An exciton in a spherical nanocrystal with an ionized acceptor

An electron (1) and a hole (2) have the mass ratio m₂/m₁ = 7. In excitonic units, without image forces, H = −0.4375∇₁² − 0.0625∇₂² + 1/r₁ − 1/r₂ − 1/r₁₂, in the continuum ball r < 0.5, with ψ = 0 at its wall. Enclose E, the lowest L = 0 level.

Bounds are rounded outwards (lower ones, floors and orbital energies down, and upper ones and Ritz values up). Gaps and differences come from the printed numbers.

With T₁ and T₂ the kinetic terms, 0.2T₁ + 0.01T₂ − 1/r₁₂ is hydrogen-like with 1/μ = 0.17625, so it's at least −μ/2 ≥ −2.84. The rest, with 0.8T₁ and 0.99T₂, has independent particles. Their orbitals, bounded by local energies and named as in hydrogen, put floors under the first levels. The last column is an estimate from above, from the largest basis below.
level | orbitals | their energies | floor | Ritz value
1 | 1s 1s | 18.54, −3.92 | 11.78 | 13.97
2 | 1s 2s | 18.54, 3.26 | 18.96 | 21.94
3 | 2p 2p | 31.94, 1.09 | 30.19 | 33.47
4 | 1s 3s | 18.54, 14.75 | 30.45 | 36.26
5 | 2p 3p | 31.94, 9.94 | 39.04 | 45.40
Given a floor ρ under level 2, Temple's inequality is E ≥ ⟨H⟩ − variance/(ρ − ⟨H⟩) for ⟨H⟩ < ρ. Lehmann's method optimizes it, and can use any later floor that exceeds the previous level's Ritz value, as at levels 2, 3 and 5.

Let x₁, x₂ and x₁₂ be the distances in units of the radius. Trial functions are (1 − x₁)(1 − x₂) times a polynomial Q in them.
Q = 1 has, in the unit ball, ⟨−½∇₁²⟩ = 5, ⟨−½∇₂²⟩ = 5, ⟨1/x₁⟩ = 5/2, ⟨1/x₂⟩ = 5/2 and ⟨1/x₁₂⟩ = 25/14. In H these count 3.5, 0.5, 2, −2 and −2 times. So ⟨H⟩ ≈ 17.500 + 2.500 + 5.000 − 5.000 − 3.571, and E ≤ 16.43. With variance 129.5, Temple subtracts 129.5/2.531: E ≥ −34.8, which is weaker than level 1's floor.
Q = 1 − x₂ has ⟨−½∇₁²⟩ = 5, ⟨−½∇₂²⟩ = 7, ⟨1/x₁⟩ = 5/2, ⟨1/x₂⟩ = 7/2 and ⟨1/x₁₂⟩ = 133/66. So ⟨H⟩ ≈ 17.500 + 3.500 + 5.000 − 7.000 − 4.030, and E ≤ 14.97. With variance 123.7, Temple subtracts 123.7/3.99: E ≥ −16.1, which is weaker than level 1's floor.
Q = −15 − 9x₁ + 33x₂ + 4x₁₂ + 5x₁² + 4x₁x₂ − 19x₂² + x₁x₁₂ − 4x₂x₁₂ − x₁₂² has ⟨−½∇₁²⟩ ≈ 4.97391, ⟨−½∇₂²⟩ ≈ 10.0145, ⟨1/x₁⟩ ≈ 2.40189, ⟨1/x₂⟩ ≈ 4.37810 and ⟨1/x₁₂⟩ ≈ 2.17829. So ⟨H⟩ ≈ 17.409 + 5.007 + 4.804 − 8.756 − 4.357, and E ≤ 14.11. With variance 24.638, Temple subtracts 24.638/4.853: E ≥ 9.03, which is weaker than level 1's floor.

All Q up to a given degree, with gaps relative to ⟨1/r₁₂⟩ ≈ 4.37:
degree | functions | level whose floor is used | Lehmann lower | Ritz upper | relative gap | seconds, given the integrals
0 | 1 | 2 | −35 | 16.5 | 12 | 0.008
1 | 4 | 3 | 1 | 14.81 | 3.2 | 0.01
2 | 10 | 2 | 11.9 | 14.10 | 0.50 | 0.02
3 | 20 | 3 | 13.80 | 13.978 | 0.041 | 0.02
4 | 35 | 5 | 13.9588 | 13.96660 | 0.0018 | 0.02
5 | 56 | 5 | 13.96547 | 13.965991 | 1.2e-4 | 0.02
7 | 120 | 5 | 13.9659501 | 13.9659596 | 2.2e-6 | 0.03
9 | 220 | 5 | 13.9659578 | 13.9659593 | 3.4e-7 | 0.07
The first of these printed bounds to beat the floor 11.78 is at degree 2.

At degree 5, keeping only some powers of x₁₂, with the best Ritz value standing for E:
powers | functions | Lehmann | Ritz | E − Lehmann | Ritz − E
0 only | 21 | 13.65 | 14.057 | 0.32 | 0.091
0, 2, 4 | 34 | 13.78 | 13.981 | 0.19 | 0.015
0, 1 | 36 | 13.948 | 13.9687 | 0.018 | 0.0027

The best function's kinetic energies are 17.38 and 5.253, and the central charge contributes 4.763 and −9.064 (uncertified). As the radius varies:
radius | lower | upper
0.3 | 46.9613 | 46.9614
0.4 | 24.3178 | 24.3179
0.5 | 13.9659 | 13.9660
0.6 | 8.3956 | 8.3957